Sobolev-type inequalities for a quadratic-plus-cubic potential in three dimensions

(a) A particle in three dimensions has H = −∇² + V with V = 9r³ + r² (ħ²/2m = 1). E₀ is its lowest energy with angular momentum ℓ = 3. Bound E₀ from below by integrals over the classically allowed region.
(b) As in (a), with V = 9r³ + 4r².
(c) As in (a), with V = 9r³ + 9r².

Bounds are rounded outwards (lower ones down, upper ones up), and integrals are rounded up. Gaps and percentages come from the rounded numbers as printed.

(a) Writing ψ = r³Yf(r), with Y a spherical harmonic, makes f a radial function in 9 dimensions, with ∇²f = f″ + 8f′/r and weight r⁸.

On the line, a well −v binds with energy at most κ², where κ^(2p − 1) = Cₚ∫vᵖ, C₁ = 1/2, C₂ = 3/16 and C₃ = 5/36 (Keller's sharp form of Sobolev's inequality). In the variable ln r, H ≥ μ says that the well r²(μ − V) binds with κ ≤ 7/2. V increases, so for μ = V(R) it is enough that Cₚ∫r^(2p − 1)(μ − V)ᵖ dr over (0, R) is at most (7/2)^(2p − 1).

With r = Rs, μ − V = a(1 − s³) + b(1 − s²), where a = 9R³ and b = R². Let Iₚ = ∫r^(2p − 1)(μ − V)ᵖ over (0, R).

I₁ = R²(3a/10 + b/4) = 27R⁵/10 + R⁴/4. At R = 1.15, with each term rounded up, that is at most 5.431 + 0.438 = 5.869, within the allowed 7, so E₀ ≥ 9·1.15³ + 1.15² = 120083/8000 > 15.010.

I₂ = R⁴(9a²/140 + 13ab/126 + b²/24) = 729R¹⁰/140 + 13R⁹/14 + R⁸/24. At R = 1.44, with each term rounded up, that is at most 199.7 + 24.8 + 0.8 = 225.3, within the allowed 686/3, so E₀ ≥ 9·1.44³ + 1.44² > 28.947.

I₃ = R⁶(a³/60 + 73a²b/1848 + 269ab²/8580 + b³/120) = 243R¹⁵/20 + 1971R¹⁴/616 + 807R¹³/2860 + R¹²/120. At R = 1.445, with each term rounded up, that is at most 3039 + 554 + 34 + 1 = 3628, within the allowed 151263/40, so E₀ ≥ 9·1.445³ + 1.445² > 29.242.

Upper bound. The mean energy of any trial state is at least E₀. The state f = e^(−a²r²/2) has ⟨rⁿ⁺²⟩/⟨rⁿ⟩ = (n + 9)/(2a²) and ⟨r⟩ = 128/(35√π·a), and kinetic energy 9a²/2. So ⟨H⟩ = 9a²/2 + 1152/(7√π·a³) + 9/(2a²), which has a minimum near a = 2.01, and a = 2 gives E₀ ≤ 18 + 144/(7√π) + 9/8 < 30.732.

So 29.242 ≤ E₀ ≤ 30.732, a gap of 4.9% of the height above the bottom of the well. Numerically (uncertified) E₀ ≈ 30.6871. On the same scale the lower bounds 15.010, 28.947 and 29.242 miss it by 51%, 5.7% and 4.7%, and the upper by 0.15%.

(b) With r = Rs, μ − V = a(1 − s³) + b(1 − s²), where a = 9R³ and b = 4R².

I₁ = R²(3a/10 + b/4) = 27R⁵/10 + R⁴. At R = 1.1, with each term rounded up, that is at most 4.349 + 1.465 = 5.814, within the allowed 7, so E₀ ≥ 9·1.1³ + 4·1.1² = 16819/1000 = 16.819.

I₂ = R⁴(9a²/140 + 13ab/126 + b²/24) = 729R¹⁰/140 + 26R⁹/7 + 2R⁸/3. At R = 1.39, with each term rounded up, that is at most 140.2 + 72 + 9.3 = 221.5, within the allowed 686/3, so E₀ ≥ 9·1.39³ + 4·1.39² > 31.898.

I₃ = R⁶(a³/60 + 73a²b/1848 + 269ab²/8580 + b³/120) = 243R¹⁵/20 + 1971R¹⁴/154 + 3228R¹³/715 + 8R¹²/15. At R = 1.4, with each term rounded up, that is at most 1891 + 1423 + 359 + 31 = 3704, within the allowed 151263/40, so E₀ ≥ 9·1.4³ + 4·1.4² = 4067/125 = 32.536.

Upper bound. The state f = e^(−a²r²/2) has ⟨rⁿ⁺²⟩/⟨rⁿ⟩ = (n + 9)/(2a²) and ⟨r⟩ = 128/(35√π·a), and kinetic energy 9a²/2. So ⟨H⟩ = 9a²/2 + 1152/(7√π·a³) + 18/a², which has a minimum near a = 2.08, and a = 21/10 gives E₀ ≤ 3969/200 + 128000/(7203√π) + 200/49 < 33.953.

So 32.536 ≤ E₀ ≤ 33.953, a gap of 4.2% of the height above the bottom of the well. Numerically (uncertified) E₀ ≈ 33.9155. On the same scale the lower bounds 16.819, 31.898 and 32.536 miss it by 50%, 5.9% and 4.1%, and the upper by 0.11%.

(c) With r = Rs, μ − V = a(1 − s³) + b(1 − s²), where a = 9R³ and b = 9R².

I₁ = R²(3a/10 + b/4) = 27R⁵/10 + 9R⁴/4. At R = 1.05, with each term rounded up, that is at most 3.446 + 2.735 = 6.181, within the allowed 7, so E₀ ≥ 9·1.05³ + 9·1.05² = 162729/8000 > 20.341.

I₂ = R⁴(9a²/140 + 13ab/126 + b²/24) = 729R¹⁰/140 + 117R⁹/14 + 27R⁸/8. At R = 1.325, with each term rounded up, that is at most 86.9 + 105.2 + 32.1 = 224.2, within the allowed 686/3, so E₀ ≥ 9·1.325³ + 9·1.325² > 36.736.

I₃ = R⁶(a³/60 + 73a²b/1848 + 269ab²/8580 + b³/120) = 243R¹⁵/20 + 17739R¹⁴/616 + 65367R¹³/2860 + 243R¹²/40. At R = 1.335, with each term rounded up, that is at most 927 + 1645 + 978 + 195 = 3745, within the allowed 151263/40, so E₀ ≥ 9·1.335³ + 9·1.335² > 37.453.

Upper bound. The state f = e^(−a²r²/2) has ⟨rⁿ⁺²⟩/⟨rⁿ⟩ = (n + 9)/(2a²) and ⟨r⟩ = 128/(35√π·a), and kinetic energy 9a²/2. So ⟨H⟩ = 9a²/2 + 1152/(7√π·a³) + 81/(2a²), which has a minimum near a = 2.19, and a = 11/5 gives E₀ ≤ 1089/50 + 144000/(9317√π) + 2025/242 < 38.868.

So 37.453 ≤ E₀ ≤ 38.868, a gap of 3.6% of the height above the bottom of the well. Numerically (uncertified) E₀ ≈ 38.8452. On the same scale the lower bounds 20.341, 36.736 and 37.453 miss it by 48%, 5.4% and 3.6%, and the upper by 0.059%.